Choosing moments to bound the energy of a seven-site cluster with 10 bonds in the Hubbard model

The seven sites have one orbital each, and the 10 bonds are 1–2–3–4–5–6, 1–3, 1–7, 3–5, 3–6 and 3–7. The Hamiltonian is H = −t Σ hᵢⱼ + Σ εᵢnᵢ + U Σ nᵢ↑nᵢ↓, where hᵢⱼ = Σσ (c†ᵢσ cⱼσ + h.c.) hops along a bond. Here t = 1 and U = 4, so energies are in units of t. The site energy εᵢ is 2 on sites 2, 4, 6 and 7, and 0 elsewhere.

E₀ is the lowest energy of this finite lattice model with seven electrons. Which of 12 families of constraints raise a lower bound on it most?

Bounds are rounded outwards (lower ones down, upper ones up), and in the table of candidates, shares between 1.5% and 2% are rounded down. Unless stated otherwise, gaps and percentages come from the printed numbers.

The one-electron levels are −2.673, −0.732, 1.352, 2 (twice), 2.732 and 3.321, so seven free electrons leave an open shell, with one in the two orbitals at 2, at a total of −2.11. With the interaction, the best determinant found gives E₀ ≤ 3.772, and a Lanczos vector of spin 1/2 over 1225 determinants gives E₀ ≤ 3.328. Their difference, 0.444, serves as the correlation energy.

A ground state chosen with total Sᶻ = ½ makes the matrix ⟨A†B⟩ positive semidefinite for A, B in any list of operators, and has ⟨A†(Σnᵢ − 7)⟩ = ⟨A†(Sᶻ − ½)⟩ = 0, so the least ⟨H⟩ under these conditions is a lower bound. The first list has 1, cᵢσ, nᵢ, nᵢ↑nᵢ↓, cᵢ↑cᵢ↓, the spins Sᵢ and their adjoints. Averaging over the eight permutations of the sites that preserve H leaves 91 unknown moments, and the bound is −0.735. No state has the optimal moments found. They make site 3 empty, single and double with probabilities p₀ = 0.000, p₁ = 1.000 and p₂ = 0.000, for which Cauchy–Schwarz limits √(⟨h₁₃⟩² + ⟨h₂₃⟩² + ⟨h₃₄⟩² + ⟨h₃₅⟩² + ⟨h₃₆⟩² + ⟨h₃₇⟩²) to √(8p₁)(√p₀ + √p₂) = 0.00, yet they have √(0.944² + 0.689² + 0.689² + 0.944² + 0.689² + 0.689²) = 1.92.

At site 1 the equations of motion are
  [c₁↑, H] = −c₂↑ − c₃↑ − c₇↑ + 4n₁↓c₁↑,
  [n₁↓c₁↑, H] = 4n₁↓c₁↑ − (n₁↓c₂↑ − S⁻₁c₂↓ + c†₂↓c₁↑c₁↓) − (n₁↓c₃↑ − S⁻₁c₃↓ + c†₃↓c₁↑c₁↓) − (n₁↓c₇↑ − S⁻₁c₇↓ + c†₇↓c₁↑c₁↓).
They suggest some of these 12 candidates, each taken together with adjoints, spin-rotated images and i ↔ j:
- Hubbard operators: nᵢ↓cᵢ↑ on the 7 sites
- bond hops: c†ᵢσ cⱼσ′ on the 10 bonds
- bond pairs: cᵢσ cⱼσ′ on the 10 bonds
- spin-dressed electrons: Sᶻᵢcⱼ↑ + S⁻ᵢcⱼ↓ on the 10 bonds
- charge-dressed electrons: nᵢcⱼ↑ on the 10 bonds
- pair-dressed holes: c†ⱼ↓cᵢ↑cᵢ↓ on the 10 bonds
- electron triples: cᵢ↑cᵢ↓cⱼ↑ on the 10 bonds
- exchange operators: Sᵢ·Sⱼ on the 10 bonds
- distant spin dressings: Sᶻᵢcₖ↑ + S⁻ᵢcₖ↓ on the 11 pairs i, k two bonds apart
- distant hops: c†ᵢσ cₖσ′ on the 11 pairs i, k two bonds apart
- three-site operators: the spin-½ parts of c†cc, one factor per site, on the 17 connected triples
- two-site density matrices: ρ ⪰ 0 on the 10 bonds

Each round tries every candidate left. The table gives the share of the remaining gap that it closes, and the best is kept. A row ends when its family is kept. We stop after six rounds. Figures for sets whose bounds aren't printed use unrounded values.

candidate | round 1 | round 2 | round 3 | round 4 | round 5 | round 6
Hubbard operators | 77% | 21% | 3% | 1.5% | 38%
bond hops | 79%
bond pairs | 54% | 49% | 22%
spin-dressed electrons | 0% | 33% | 18% | 22%
charge-dressed electrons | 54% | 21% | 1% | 0.1% | 19% | 15%
pair-dressed holes | 39% | 9% | 1% | 0.3% | 21% | 30%
electron triples | 0% | 32% | 10% | 1% | 1% | 1.7%
exchange operators | 0% | 3% | 1% | 0.1% | 0.5% | 3%
distant spin dressings | 0% | <0.1% | 0% | 0% | 12% | 31%
distant hops | 16% | 56%
three-site operators | 0% | 26% | 1.9% | 3% | 29% | 51%
two-site density matrices | 42% | 4% | 2% | <0.1% | <0.1% | 0.2%

round | added | moments | largest block | seconds for the kept set | E₀ ≥ | gap/correlation energy
1 | bond hops | 270 | 20 | 0.2 | 2.463 | 195%
2 | distant hops | 444 | 32 | 0.4 | 2.949 | 85%
3 | bond pairs | 444 | 32 | 0.6 | 3.033 | 66%
4 | spin-dressed electrons | 520 | 32 | 0.6 | 3.097 | 52%
5 | Hubbard operators | 566 | 32 | 0.7 | 3.184 | 32%
6 | three-site operators | 1703 | 39 | 20 | 3.257 | 16%

The spin-dressed electrons work together with the bond hops: they raise the bound by under 0.001 in round 1, but by 0.286 in round 2. Once the bond hops are in, the gain from Hubbard operators falls from 3.120 to 0.179. Leaving one family out of the final set multiplies its gap by 1.24 (bond hops), 1.08 (distant hops), 1.05 (bond pairs), 3.3 (spin-dressed electrons), 2.3 (Hubbard operators) and 2.0 (three-site operators).

Here are some uncertified moments of the optima found, beside the symmetry-averaged trial state's. Some spin correlations are left out.

moment | round 1 | round 2 | round 6 | trial state
⟨n₁⟩ | 1.133 | 1.138 | 1.156 | 1.158
⟨n₂⟩ | 0.904 | 0.908 | 0.881 | 0.875
⟨n₃⟩ | 1.117 | 1.092 | 1.163 | 1.182
⟨n₁↑n₁↓⟩ | 0.157 | 0.178 | 0.193 | 0.196
⟨n₂↑n₂↓⟩ | 0.050 | 0.039 | 0.037 | 0.036
⟨n₃↑n₃↓⟩ | 0.175 | 0.167 | 0.223 | 0.234
⟨h₁₂⟩ | 0.874 | 0.853 | 0.874 | 0.901
⟨h₁₃⟩ | 0.409 | 0.485 | 0.294 | 0.249
⟨h₂₃⟩ | 0.804 | 0.661 | 0.684 | 0.665
⟨S₁·S₂⟩ | – | – | −0.315 | −0.333
⟨S₁·S₃⟩ | – | – | 0.097 | 0.108
⟨S₂·S₃⟩ | – | – | −0.225 | −0.228

With the multipliers checked in interval arithmetic, the families kept give 3.257 ≤ E₀ ≤ 3.328. For other values of U, here is the bracket with the first list and Hubbard operators, and the share of it that one more family closes.

U | −8 | −2 | 1 | 2 | 8 | 16
E₀ ≤ | −23.888 | −7.097 | 0.065 | 1.373 | 5.320 | 6.628
E₀ ≥ | −24.392 | −7.208 | −0.223 | 0.843 | 4.213 | 5.815
bond hops | 45% | 26% | 33% | 25% | 31% | 31%
bond pairs | 0% | 0% | 2% | 0% | 6% | 10%
spin-dressed electrons | 49% | 43% | 73% | 70% | 75% | 84%
charge-dressed electrons | 72% | 59% | 25% | 19% | 20% | 15%
pair-dressed holes | 40% | 34% | 19% | 8% | 6% | 4%
electron triples | 0% | 0% | 0% | 0% | 0% | <0.1%
exchange operators | 0% | 0% | 0% | 0% | 0% | 0%
distant spin dressings | 20% | 27% | 47% | 39% | 14% | 6%
distant hops | 7% | 0% | 2% | 0% | 0% | 0%
three-site operators | 19% | 35% | 31% | 24% | 10% | 4%
two-site density matrices | 44% | 8% | 6% | 3% | 13% | 18%